A moment bootstrap for the Hubbard model on the dimerized chain at n = 1

Spin-½ electrons move on an infinite one-dimensional lattice with sites A and B in each cell. Each cell's bonds, with the far end's cell offset in brackets, are of two types:
  α (strong): A–B, with t = 1
  β (weak): B–A(1), with t = 0.8
Each site has two bonds.

  H = −Σ_bonds t T_ij + Σ_sites (U/2) q_i²,

with T_ij = Σ_σ (c†_iσ c_jσ + h.c.) and q_i = n_i − 1. Here U = 6. There is n = 1 electron per site, and e is the ground-state energy per site. Which families of operators raise the lower bound on e most?

Bounds on e are rounded outwards (lower ones down, upper ones up). Gaps and percentages come from the rounded bounds.

For any operators O_a, the matrix ⟨O_a† O_b⟩ is positive semidefinite. The expectation values (moments) of a ground state averaged over the symmetries of H, particle–hole included, obey this. So the least energy of all symmetric moments that do, and that have the given density, is a lower bound, which a sum of squares certifies. Sites are named by position, so B1 is site B of cell 1. The equation of motion
  [c↑(A1), H] = −0.8 c↑(B0) + 6(n↓(A1) − ½) c↑(A1) − c↑(B1)
suggests which O to try.

Positive density matrices on single bonds, kept throughout, give e ≥ −0.84308. At that optimum the amplitudes g = ⟨c†_i↑ c_j↑⟩ around a site have Σg² = 2 × 0.384² ≈ 0.295, above Pauli's limit ⟨n↑⟩(1 − ⟨n↑⟩) = 0.500 × 0.500 ≈ 0.250. Operators are taken from windows: those of radius 0 to 8, counted in bonds, around the site A0 hold 1, 3, 5, 7, …, 15 and 17 sites. Taking as O every c_i and c†_i in the largest window gives −0.80449. That optimum has Σg² = 2 × 0.320² ≈ 0.205. The site is empty, spin up, spin down or doubly occupied with probabilities 0.0579, 0.4421, 0.4421 and 0.0579, for which Cauchy–Schwarz allows 0.4421(√0.0579 + √0.0579)² ≈ 0.102, so no state has these moments. Adding b_iσ = (2n_i,−σ − 1)c_iσ gives −0.45056. With windows of radius 0, 1, 2, 3, 5 and 8 this bound is −0.84308, −0.47231, −0.45292, −0.45088, −0.45057 and −0.45056.

Upper bounds come from trial states. Uncorrelated sites, filled at random so as to minimize just the on-site terms, have energy 0. A Hartree–Fock state (local spins up to 0.46, hardly any net spin) gives e ≤ −0.26741. Matrix-product states of bond dimension 16 and 40 give e ≤ −0.36819 and −0.36828. A gap is the distance from a lower bound to −0.36828, relative to the energy 0.36828 gained over the uncorrelated sites.

Each round now tries every remaining family and keeps the best. One-site operators fill the window of radius 7, and the others that of radius 6, which has 12 bonds. Here a pair i, j is a bond; l is two bonds from i; S is the spin. Adjoints and all spin components are included. The 4-site ρ is the density matrix of the sites A0 B0 A1 B1. A ground state also has ⟨[H, O]⟩ = 0, which is tried for number-conserving O of low degree whose equation needs no new moments. Each entry is the rise of the rounded lower bound, in percent of the distance 0.08228 from −0.45056 to the upper bound, and 0 stands for anything under 0.05.
family | new moments at first | round 1 | round 2 | round 3 | round 4 | round 5 | round 6
{n_i, n_i², S_i, c†_i c_j} | 144 | 0 | 0 | 0 | 0 | 0 | 0
{c_i c_i, c_i c_j} | 51 | 0 | 0 | 0 | 0 | 0 | 0
q_i c_j | 84 | 19.9 | 0.5 | 0.9 | 1.8 | 1.9 | kept
S_i c_j | 114 | 71.6 | kept | kept | kept | kept | kept
c†_i c_j c_j | 83 | 6.6 | 0.4 | 1.5 | kept | kept | kept
S_i S_j | 47 | 0 | 0 | 0 | 0 | 0 | 0
{c†_i b_j, b†_i b_j} | 268 | 0 | 0 | 0 | 0 | 0 | 0
S_i b_j | 114 | 57.9 | 14.4 | kept | kept | kept | kept
c_i c_l | 32 | 0 | 0 | 0 | 0 | 0 | 0
S_i S_l | 46 | 0 | 0 | 0 | 0 | 0 | 0
4-site ρ | 264 | 65.5 | 5.2 | 1.3 | 1.9 | kept | kept
⟨[H, O]⟩ = 0 | 0 | 0 | 0.7 | 0.1 | 0 | 0 | 0.3
Once S_i b_j is in, the gain from c†_i c_j c_j grows from 0.4% to 1.5%. Most of what 4-site ρ offered in round 1 is also supplied by S_i c_j. Most of what S_i b_j offered in round 1 is also supplied by S_i c_j.

In the ladder each row adds to those above it. The last columns are some uncertified means at one optimum. Sums and limits use their unrounded values.
added | moments | largest matrix | seconds for this solve alone | lower bound | gap | q_i² | T_ij on α | T_ij on β | S_i·S_j on α | S_i·S_j on β | Σg² | its Cauchy–Schwarz limit
bonds only | 13 | 4 | <0.1 | −0.84308 | 129% | 0.180 | 1.537 | 1.537 | −0.615 | −0.615 | 0.295 | 0.148
c_i | 27 | 17 | <0.1 | −0.80449 | 118% | 0.116 | 1.280 | 1.280 | −0.663 | −0.663 | 0.205 | 0.102
b_i | 57 | 34 | <0.1 | −0.45056 | 22% | 0.106 | 0.959 | 0.726 | −0.571 | −0.490 | 0.090 | 0.095
S_i c_j | 171 | 58 | 0.1 | −0.39164 | 6.3% | 0.108 | 0.966 | 0.582 | −0.518 | −0.281 | 0.079 | 0.096
S_i b_j | 363 | 82 | 0.3 | −0.37978 | 3.1% | 0.107 | 0.992 | 0.515 | −0.558 | −0.238 | 0.078 | 0.096
c†_i c_j c_j | 528 | 106 | 0.5 | −0.37851 | 2.8% | 0.107 | 0.987 | 0.511 | −0.557 | −0.239 | 0.077 | 0.095
4-site ρ | 751 | 106 | 0.9 | −0.37693 | 2.3% | 0.105 | 0.989 | 0.497 | −0.562 | −0.233 | 0.077 | 0.094
q_i c_j | 939 | 130 | 1 | −0.37533 | 1.9% | 0.104 | 0.984 | 0.485 | −0.562 | −0.231 | 0.075 | 0.093
⟨[H, O]⟩ = 0 | 939 | 130 | 1 | −0.37510 | 1.9% | 0.105 | 0.988 | 0.486 | −0.563 | −0.226 | 0.076 | 0.094
all the others at once | 1907 | 150 | 4 | −0.37138 | 0.84% | 0.105 | 1.021 | 0.437 | −0.585 | −0.169 | 0.077 | 0.094
A spin with two neighbours has Σ_j S_i·S_j ≥ −1. In the row 'b_i', a site holds a spin with probability 0.894, which allows −0.894, yet the sum is −1.062. The later rows respect this to 0.01.

From the bound −0.37510 after round 6, leaving out S_i c_j costs 0.01058; S_i b_j costs 0.00596; b_i costs 0.00545; c_i costs 0.00463; c†_i c_j c_j costs 0.00240; 4-site ρ costs 0.00182; q_i c_j costs 0.00182; ⟨[H, O]⟩ = 0 costs 0.00023.

The gap 0.00310 of the best bound splits among the terms of H by the difference of their uncertified means:
term | coefficient per site | mean in the bound | in the best trial state | part of the gap
q_i² | 3 | 0.10462 | 0.10344 | −0.0035
T_ij on α bonds | −0.5 | 1.02122 | 1.04175 | −0.0103
T_ij on β bonds | −0.4 | 0.43658 | 0.39435 | 0.0169

Result: −0.37138 ≤ e ≤ −0.36828, a gap of 0.84%. The best mean-field energy found, −0.26741, is too high by 0.10087 to 0.10397.